Boundary terms in a cluster bound for the spinless t–V model on the checkerboard lattice at n = 1/2

Spinless fermions move on an infinite two-dimensional lattice with sites A and B in each cell. Each cell's bonds, with the far end's cell offset in brackets, are of two types:
  α (sides): A–B, A–B(1,0), B–A(0,1), A–B(1,−1)
  β (diagonals): A–A(1,0), B–B(0,1)
Each site has six bonds.

  H = Σ_bonds [−t T_ij + V q_i q_j],

with T_ij = c†_i c_j + h.c. and q_i = n_i − ½. Here t = 1 and V = 2. There are n = 1/2 fermions per site, or 1 per cell, and e is the ground-state energy per site.

Take the cluster A01 B01 A02 B02 B10 A11 B11 A12 B12, with sites numbered 1 to 9 in that order. Sites are named by position, so B10 is site B of cell (1,0). Which equalities between the means of equivalent operators raise its lower bound on e most, starting from equal weights?

Bounds are rounded outwards (lower ones down, upper ones up). Gaps and percentages come from the printed numbers.

Averaging a ground state over the lattice's symmetries keeps its energy and gives equivalent terms equal means. All sites are equivalent. So if a cluster operator h has the same total coefficient, for each type of term, as one cell of H − μ Σ q_i, then 2e = ⟨h⟩, which is at least the lowest level λ of h over all sectors of particle number. Each bound has its own best μ, and a cluster's means refer to a mixture of the lowest states of h with the right density. The cluster has the bonds α 12 15 17 23 34 37 39 56 67 78 89, β 16 24 38 57 79. Equal weights give
  h = −(4/11)(T_12 + T_15 + T_17 + T_23 + T_34 + T_37 + T_39 + T_56 + T_67 + T_78 + T_89) − 0.4(T_16 + T_24 + T_38 + T_57 + T_79) + (8/11)(q_1 q_2 + q_1 q_5 + q_1 q_7 + q_2 q_3 + q_3 q_4 + q_3 q_7 + q_3 q_9 + q_5 q_6 + q_6 q_7 + q_7 q_8 + q_8 q_9) + 0.8(q_1 q_6 + q_2 q_4 + q_3 q_8 + q_5 q_7 + q_7 q_9) − μ[(2/9)(q_1 + q_2 + q_3 + q_4 + q_5 + q_6 + q_7 + q_8 + q_9)],
and e ≥ −1.5543 at μ ≈ 1.15. The largest sector has 126 states. Some of the means that should agree are (uncertified)
  T_12 0.688, T_15 −0.068, T_17 0.131, T_23 0.302, T_34 0.605, T_37 0.261, T_39 0.299, T_56 0.722, T_67 0.408, T_78 0.319, T_89 0.218;
  q_1 q_2 −0.153, q_1 q_5 −0.0002, q_1 q_7 −0.055, q_2 q_3 −0.016, q_3 q_4 −0.121, q_3 q_7 −0.005, q_3 q_9 −0.050, q_5 q_6 −0.134, q_6 q_7 −0.013, q_7 q_8 −0.050, q_8 q_9 −0.031;
  T_16 0.306, T_24 0.529, T_38 0.456, T_57 0.498, T_79 0.448;
  q_1 0.252, q_2 −0.094, q_3 −0.119, q_4 0.107, q_5 0.012, q_6 −0.195, q_7 −0.158, q_8 0.088, q_9 0.106.

Upper bounds come from trial states. Uncorrelated sites, filled at random, have energy 0. A Hartree–Fock state (densities that differ by up to 0.09 on equivalent sites) gives e ≤ −1.1701. Separate strips holding 13/15 of the bonds, in matrix-product states of bond dimension 120, give e ≤ −1.1641. A gap is the distance from a lower bound to −1.1701, relative to the energy 1.1701 gained over the uncorrelated sites.

If operators F and G are equivalent in the lattice, a multiple of F − G may be added to h, and the best one forces ⟨F⟩ = ⟨G⟩. For the five types of operator whose means disagree most, among simple ones on up to three orbitals, imposing just the most violated relation gives
  T_56 − T_15, with mean 0.790: e ≥ −1.5340;
  q_1 − q_6, with mean 0.447: e ≥ −1.5331;
  q_1 T_56 − q_7 T_56, with mean 0.411: e ≥ −1.5322;
  q_1 T_57 − q_6 T_57, with mean 0.399: e ≥ −1.5307;
  q_1 T_24 − q_3 T_57, with mean 0.300: e ≥ −1.5323.
Each step below makes such trials and keeps the best, reoptimizing all coefficients. An arrow is a translation, and ~ another symmetry.
step | F | G | their sites | ⟨F⟩, ⟨G⟩ before | both after | lower bound | its rise as a share of the starting gap
1 | q_1 T_57 | q_6 T_57 | A01 B10 B11 ~ A11 B10 B11 | 0.152, −0.247 | −0.026 | −1.5307 | 6.1%
2 | q_1 T_56 | q_4 T_23 | A01 B10 A11 ~ B02 B01 A02 | 0.096, −0.138 | −0.057 | −1.5188 | 3.1%
3 | T_12 | T_78 | A01 B01 ~ B11 A12 | 0.562, 0.062 | 0.397 | −1.5086 | 2.7%
4 | q_9 | q_3 | B12 ~ A02 | 0.163, −0.161 | 0.012 | −1.4974 | 2.9%
5 | T_36 | T_25 | A02 A11 ~ B01 B10 | 0.058, −0.257 | −0.108 | −1.4935 | 1.0%
6 | q_5 T_16 | q_3 T_24 | B10 A01 A11 ~ A02 B01 B02 | 0.123, −0.122 | 0.019 | −1.4900 | 0.9%
7 | T_24 | T_79 | B01 B02 → B11 B12 | 0.651, 0.361 | 0.414 | −1.4874 | 0.7%
8 | q_2 | q_7 | B01 → B11 | 0.089, −0.110 | −0.047 | −1.4824 | 1.3%
9 | T_12 | T_37 | A01 B01 ~ A02 B11 | 0.504, 0.099 | 0.211 | −1.4653 | 4.5%

At step 4 the largest mismatch, 0.578 between T_16 and T_79, would have gained 0.0059, against 0.0112 for the one kept. Steps 1, 2, 5 and 6 bring in operators that h did not contain. Rounded to three decimals, the final certificate, at μ = 1.286, adds to h
  0.036(q_1 T_57 − q_6 T_57) + 0.105(q_1 T_56 − q_4 T_23) + 0.166(T_12 − T_78) + 0.074(q_9 − q_3) + 0.016(T_36 − T_25) + 0.117(q_5 T_16 − q_3 T_24) + 0.109(T_24 − T_79) + 0.054(q_2 − q_7) + 0.154(T_12 − T_37).
With 0, 1, 2, … fermions the lowest levels are about 4.29, 0.64, −1.56, −2.83, −2.931, −2.930, −2.88, −2.12, −0.80, 1.71. The proved minimum gives e ≥ −2.9307/2 ≥ −1.4654. A separate certificate, not shown, has less rounded coefficients, and its own minimum over all particle numbers gives −1.4653.

Optimizing the weights of H's terms imposes 36 relations and gives −1.3608. Whole families add to that:
family | more relations | lower bound | share of that gap closed
+ T_ij | 14 | −1.3572 | 1.9%
+ q_i q_j | 14 | −1.3595 | 0.7%
+ the families on up to two orbitals together | 28 | −1.3553 | 2.9%
The single families' largest mismatches at the optimized weights are T_26 0.002 against T_58 −0.153; q_6 q_9 0.028 against q_1 q_4 −0.041.
The last row took 2 s from a warm start, and the nine chosen relations reach 45% of its gain over their starting point.

The gap 0.1852 of the best bound splits among the terms of H by the difference of their uncertified means:
term | coefficient per site | mean in the bound | in the best trial state | part of the gap
T_ij on α bonds | −2 | 0.3012 | 0.3662 | −0.130
q_i q_j on α bonds | 4 | −0.0544 | −0.0357 | 0.075
T_ij on β bonds | −1 | 0.3746 | 0.2633 | 0.111
q_i q_j on β bonds | 2 | −0.0804 | −0.0158 | 0.129

Result: −1.3553 ≤ e ≤ −1.1701, a gap of 16%. The lower bound comes from adding the families on up to two orbitals together, by a separate certificate that is not shown.